The best order of 8 unequal ions in a linear harmonic trap

8 classical particles move on the x axis: 6 of kind A (charge q = 2, trap energy x²), 1 of kind B (charge q = 3, trap energy 1.5x²) and 1 of kind C (charge q = 9, trap energy 4.5x²). A pair at distance r adds qq′/r. Find the order in the ground state, and enclose its energy E₀.

Bounds, including the cost of other orders, are rounded outwards (lower ones down, upper ones up), and the closest rival's energy down and its slack up. Percentages come from the printed bounds.

Clusters first. Write each trap energy as kx²/2. The k total 24, so Lagrange's identity bounds the trap energy below by Σ_pairs kk′r²/48, and each pair can be minimized alone.
pair | number | energy | best r | minimum
AA | 15 | (1/12)r² + 4/r | 2.884 | 2.0801
AB | 6 | (1/8)r² + 6/r | 2.884 | 3.1201
AC | 6 | (3/8)r² + 18/r | 2.884 | 9.3604
BC | 1 | (9/16)r² + 27/r | 2.884 | 14.0406
So E₀ ≥ 120.12. The sum of a triple's three such pair energies has the minimum (certified as below) AAA 6.962 (×20), ABA 9.173 (×15), ACA 21.939 (×15), ACB 28.158 (×6). Each pair lies in 6 triples, and dividing the total by 6 gives E₀ ≥ 129.14. The 70 clusters of 4, divided by 15, give 138.10. The 56 clusters of 5, divided by 20, give 144.58.

In a fixed order each pair energy is convex in x′ − x, so it lies above its tangent at trial positions, a constant force qq′/r². The particles then decouple. With G the net force on one from the others, minimizing kx²/2 − Gx gives E ≥ E_trial − Σ (kx − G)²/(2k) for that whole order. Take AAAACBAA at −3.787, −2.815, −1.984, −1.192, 0.167, 1.726, 2.721, 3.717. For each later particle, a row gives the distance, the pair energy and the force on that particle.
A₁ | 0.972, 4.115226, 4.2338 | 1.803, 2.218525, 1.2305 | 2.595, 1.541426, 0.594 | 3.954, 4.552352, 1.1513 | 5.513, 1.088337, 0.1974 | 6.508, 0.614628, 0.0944 | 7.504, 0.533049, 0.071
A₂ | 0.831, 4.813478, 5.7924 | 1.623, 2.464572, 1.5185 | 2.982, 6.036217, 2.0242 | 4.541, 1.321295, 0.291 | 5.536, 0.722543, 0.1305 | 6.532, 0.61237, 0.0937
A₃ | 0.792, 5.050505, 6.3769 | 2.151, 8.368201, 3.8904 | 3.71, 1.617251, 0.4359 | 4.705, 0.850159, 0.1807 | 5.701, 0.701631, 0.1231
A₄ | 1.359, 13.245033, 9.7462 | 2.918, 2.056203, 0.7047 | 3.913, 1.022234, 0.2612 | 4.909, 0.81483, 0.166
C₅ | 1.559, 17.318794, 11.1089 | 2.554, 7.047768, 2.7595 | 3.55, 5.070423, 1.4283
B₆ | 0.995, 6.030151, 6.0605 | 1.991, 3.013561, 1.5136
A₇ | 0.996, 4.016064, 4.0322
particle | G | kx | slack
A₁ | −7.5724 | −7.574 | 6.4×10⁻⁷
A₂ | −5.6165 | −5.63 | 4.6×10⁻⁵
A₃ | −3.9841 | −3.968 | 6.5×10⁻⁵
A₄ | −2.3887 | −2.384 | 5.5×10⁻⁶
C₅ | 1.5154 | 1.503 | 8.5×10⁻⁶
B₆ | 5.1638 | 5.178 | 3.4×10⁻⁵
A₇ | 5.4546 | 5.442 | 4.0×10⁻⁵
A₈ | 7.4279 | 7.434 | 9.3×10⁻⁶
The rows' pair energies sum to 14.663543 + 15.970475 + 16.587747 + 17.1383 + 29.436985 + 9.043712 + 4.016064, and the trap adds 53.436759. The minimum for AAAACBAA is therefore in [160.29337, 160.29359].

trial for AAAACBAA | lower | upper | gap/E₀
equal spacing 1.1 from −4.05, matched to the equilibrium | 95 | 166 | 44%
equilibrium rounded to 0.1 | 159.55 | 160.36 | 0.51%
equilibrium rounded to 0.01 | 160.283 | 160.295 | 0.0075%
equilibrium rounded to 0.001 | 160.29337 | 160.29359 | 0.00014%
Measured from the final upper bound, the cluster bounds leave 25%, 19%, 14% and 9.8%.

The closest rival, AAACABAA, taken at −3.717, −2.725, −1.855, −0.431, 0.924, 1.829, 2.793, 3.774, has the unbalanced forces 0.002, −0.006, 0.0003, 0.003, −0.003, 0.009, 0.002, −0.003, so it can't go below its energy less its slack, 160.3173 − 0.0001 = 160.3172. Certifying all 28 orders (up to reflection) at their equilibria, in interval arithmetic, took 0.07 s. The table has the lowest 14 and the highest two.
rank | order | spacings | E, at least
1 | AAAACBAA | 0.97, 0.83, 0.79, 1.36, 1.56, 1.00, 1.00 | 160.29357
2 | AAACABAA | 0.99, 0.87, 1.42, 1.36, 0.91, 0.96, 0.98 | 160.3173
3 | AAABCAAA | 0.97, 0.83, 0.91, 1.50, 1.43, 0.87, 0.99 | 160.3185
4 | AAAACABA | 0.97, 0.83, 0.79, 1.36, 1.40, 0.97, 1.15 | 160.427
5 | AAACAABA | 0.99, 0.87, 1.42, 1.34, 0.78, 0.93, 1.13 | 160.580
6 | AAAACAAB | 0.97, 0.83, 0.79, 1.36, 1.39, 0.83, 1.06 | 160.924
7 | AAACAAAB | 0.99, 0.87, 1.42, 1.34, 0.77, 0.80, 1.03 | 161.119
8 | AAABACAA | 0.96, 0.82, 0.88, 0.87, 1.34, 1.55, 1.04 | 161.273
9 | AAAAACBA | 0.96, 0.81, 0.75, 0.75, 1.33, 1.66, 1.18 | 161.30
10 | AAAABCAA | 0.96, 0.81, 0.76, 0.86, 1.48, 1.55, 1.04 | 161.37
11 | AABAACAA | 0.97, 0.95, 0.86, 0.75, 1.32, 1.54, 1.04 | 161.40
12 | AAAAACAB | 0.96, 0.81, 0.75, 0.75, 1.32, 1.49, 1.11 | 161.67
13 | AACAAABA | 1.04, 1.54, 1.32, 0.74, 0.74, 0.91, 1.12 | 161.71
14 | AACAAAAB | 1.04, 1.54, 1.32, 0.74, 0.73, 0.78, 1.02 | 162.27
27 | ABAAAAAC | 1.10, 0.89, 0.72, 0.69, 0.69, 0.72, 1.35 | 167.59
28 | BAAAAAAC | 1.01, 0.76, 0.71, 0.69, 0.69, 0.72, 1.35 | 168.17
The first equilibrium's energy is at most 160.29358. So 160.29357 ≤ E₀ ≤ 160.29358, and the ground state is AAAACBAA. Any inequivalent order costs at least 0.023 more, about 0.014% of E₀.